Heisenberg triangular-lattice fragment of six spins with a mode that reaches three spins

With Pauli matrices X, Y, Z, and no cut-off on the quanta, whose energy is the unit,
H = h + a†a + gV(a + a†), g = 0.3,
h = 0.5(Z₁ + Z₂ + Z₃ + Z₄ + Z₅ + Z₆) + X₁X₂ + Y₁Y₂ + Z₁Z₂ + X₂X₃ + Y₂Y₃ + Z₂Z₃ + X₃X₄ + Y₃Y₄ + Z₃Z₄ + X₃X₅ + Y₃Y₅ + Z₃Z₅ + X₃X₆ + Y₃Y₆ + Z₃Z₆ + X₄X₅ + Y₄Y₅ + Z₄Z₅ + X₅X₆ + Y₅Y₆ + Z₅Z₆,
V = Z₁ + Z₃ + Z₄.
Enclose the lowest energy E.

Bounds are rounded outwards (lower ones down, upper ones up). Gaps come from the printed numbers.

h has the lowest level −10.4641. With |A|² = A†A, dropping |a + gV|² leaves h − 0.09V² ≥ −10.637, where
V² = 3 + 2(Z₁Z₃ + Z₁Z₄ + Z₃Z₄).
The bound ignores the commutators
C = [h, V] = 2i(X₁Y₂ − Y₁X₂ − X₂Y₃ + Y₂X₃ + X₃Y₅ − Y₃X₅ + X₃Y₆ − Y₃X₆ + X₄Y₅ − Y₄X₅),
D = [V, C] = −4(X₁X₂ + Y₁Y₂ + X₂X₃ + Y₂Y₃ + X₃X₅ + Y₃Y₅ + X₃X₆ + Y₃Y₆ + X₄X₅ + Y₄Y₅),
C†C = 40 − 8(Z₁Z₂ − X₁X₃ − Y₁Y₃ + Z₂Z₃ − X₂X₅ − Y₂Y₅ − X₂X₆ − Y₂Y₆ − X₃X₄ − Y₃Y₄ + Z₃Z₅ + Z₃Z₆ + Z₄Z₅ − X₅X₆ − Y₅Y₆) + 8(X₁Y₂X₃Y₅ − X₁Y₂Y₃X₅ − Y₁X₂X₃Y₅ + Y₁X₂Y₃X₅ + X₁Y₂X₃Y₆ − X₁Y₂Y₃X₆ − Y₁X₂X₃Y₆ + Y₁X₂Y₃X₆ + X₁Y₂X₄Y₅ − X₁Y₂Y₄X₅ − Y₁X₂X₄Y₅ + Y₁X₂Y₄X₅ − X₂Y₃X₄Y₅ + X₂Y₃Y₄X₅ + Y₂X₃X₄Y₅ − Y₂X₃Y₄X₅ + X₃X₄Y₅Y₆ − X₃Y₄X₅Y₆ − Y₃X₄Y₅X₆ + Y₃Y₄X₅X₆).

Eigenstates have ⟨[H, Va]⟩ = ⟨(C − V)a − gV²⟩ = 0. Adding cg times this and its adjoint turns the square into |a + g(1 − c)V − gcC|², and leaves h − g²[(1 + c²)V² − c(1 − c)D + c²C†C]. Its lowest level, a lower bound on E for any c, is at least −10.594 at c = 0.03, −10.572 at 0.05, −10.540 at 0.1, −10.542 at 0.15 and −10.578 at 0.2 (near the best of eleven values tried, 20 ms in all). For c = 0.1 the operator is
h − 0.0909V² + 0.0081D − 0.0009C†C = −0.3087 + 0.5(Z₁ + Z₂ + Z₃ + Z₄ + Z₅ + Z₆) + 0.9676(X₁X₂ + Y₁Y₂ + X₂X₃ + Y₂Y₃ + X₃X₅ + Y₃Y₅ + X₃X₆ + Y₃Y₆ + X₄X₅ + Y₄Y₅) + 1.0072(Z₁Z₂ + Z₂Z₃ + Z₃Z₅ + Z₃Z₆ + Z₄Z₅) − 0.0072(X₁X₃ + Y₁Y₃ + X₂X₅ + Y₂Y₅ + X₂X₆ + Y₂Y₆) − 0.1818(Z₁Z₃ + Z₁Z₄) + 0.9928(X₃X₄ + Y₃Y₄ + X₅X₆ + Y₅Y₆) + 0.8182Z₃Z₄ + Z₅Z₆ − 0.0072(X₁Y₂X₃Y₅ − X₁Y₂Y₃X₅ − Y₁X₂X₃Y₅ + Y₁X₂Y₃X₅ + X₁Y₂X₃Y₆ − X₁Y₂Y₃X₆ − Y₁X₂X₃Y₆ + Y₁X₂Y₃X₆ + X₁Y₂X₄Y₅ − X₁Y₂Y₄X₅ − Y₁X₂X₄Y₅ + Y₁X₂Y₄X₅ − X₂Y₃X₄Y₅ + X₂Y₃Y₄X₅ + Y₂X₃X₄Y₅ − Y₂X₃Y₄X₅ + X₃X₄Y₅Y₆ − X₃Y₄X₅Y₆ − Y₃X₄Y₅X₆ + Y₃Y₄X₅X₆).

The adiabatic bound works with the coordinate q = (a + a†)/2 instead. The zero-point energy of an oscillator of frequency κ gives a†a ≥ (1 − κ²)q² − (1 − κ)/2, and what is left can be minimized at each q. The lowest level of h + 0.6qV is concave in q, so it lies above its chords, and its slope is at most 1.8 in size. At q = 0, ±0.2, …, ±1.2 it is at least −10.465, −10.472, −10.492, −10.527, −10.574, −10.636, −10.71. With κ = 0.75 the worst piece is −10.465 − 0.035q + 0.4375q² − 0.125, at q ≈ 0.040, so E ≥ −10.591. A finer and wider grid gives −10.540 at κ = 0.85, and a coherent state at q = 0 gives E ≤ −10.464.

Ritz gives −10.4972 with 1 quantum, −10.498821 with 2 and −10.4989140 with 4. From below, E ≥ x if every 64×64 pivot Fₙ = h + n − x − (n + 1)g²VFₙ₊₁⁻¹V is positive, where a completed square shows Fₙ ≥ n/2 for large n. With that and Ritz at 15 quanta, E is in [−10.4989143, −10.4989142] (60 ms). Relative to the shift from h's level (≈ 0.0348) the gaps are 397% (square), 118% (commutator) and 118% (adiabatic).

uncertified means | h | V² | D | C†C
lowest level at c = 0 | −10.46 | 2.02 | 18.27 | 53.36
at c = 0.1 | −10.46 | 1.96 | 17.99 | 53.26
Ritz state, with ⟨a†a⟩ ≈ 0.0097 | −10.44 | 1.89 | 17.74 | 54.28

As g varies, with the lower bounds on the left:
g | square | commutator (c) | adiabatic (κ) | E | coherent state
0.075 | −10.475 | −10.469 (0.1) | −10.470 (0.99) | [−10.467, −10.466] | −10.464
0.15 | −10.506 | −10.483 (0.1) | −10.480 (0.97) | [−10.473, −10.472] | −10.464
0.225 | −10.560 | −10.506 (0.1) | −10.500 (0.93) | [−10.484, −10.483] | −10.464
0.3 | −10.637 | −10.540 (0.1) | −10.540 (0.85) | [−10.499, −10.498] | −10.464
0.45 | −10.881 | −10.649 (0.15) | −10.640 (0.65) | [−10.549, −10.548] | −10.464
0.6 | −11.293 | −10.832 (0.15) | −10.840 (0.25) | [−10.637, −10.636] | −10.464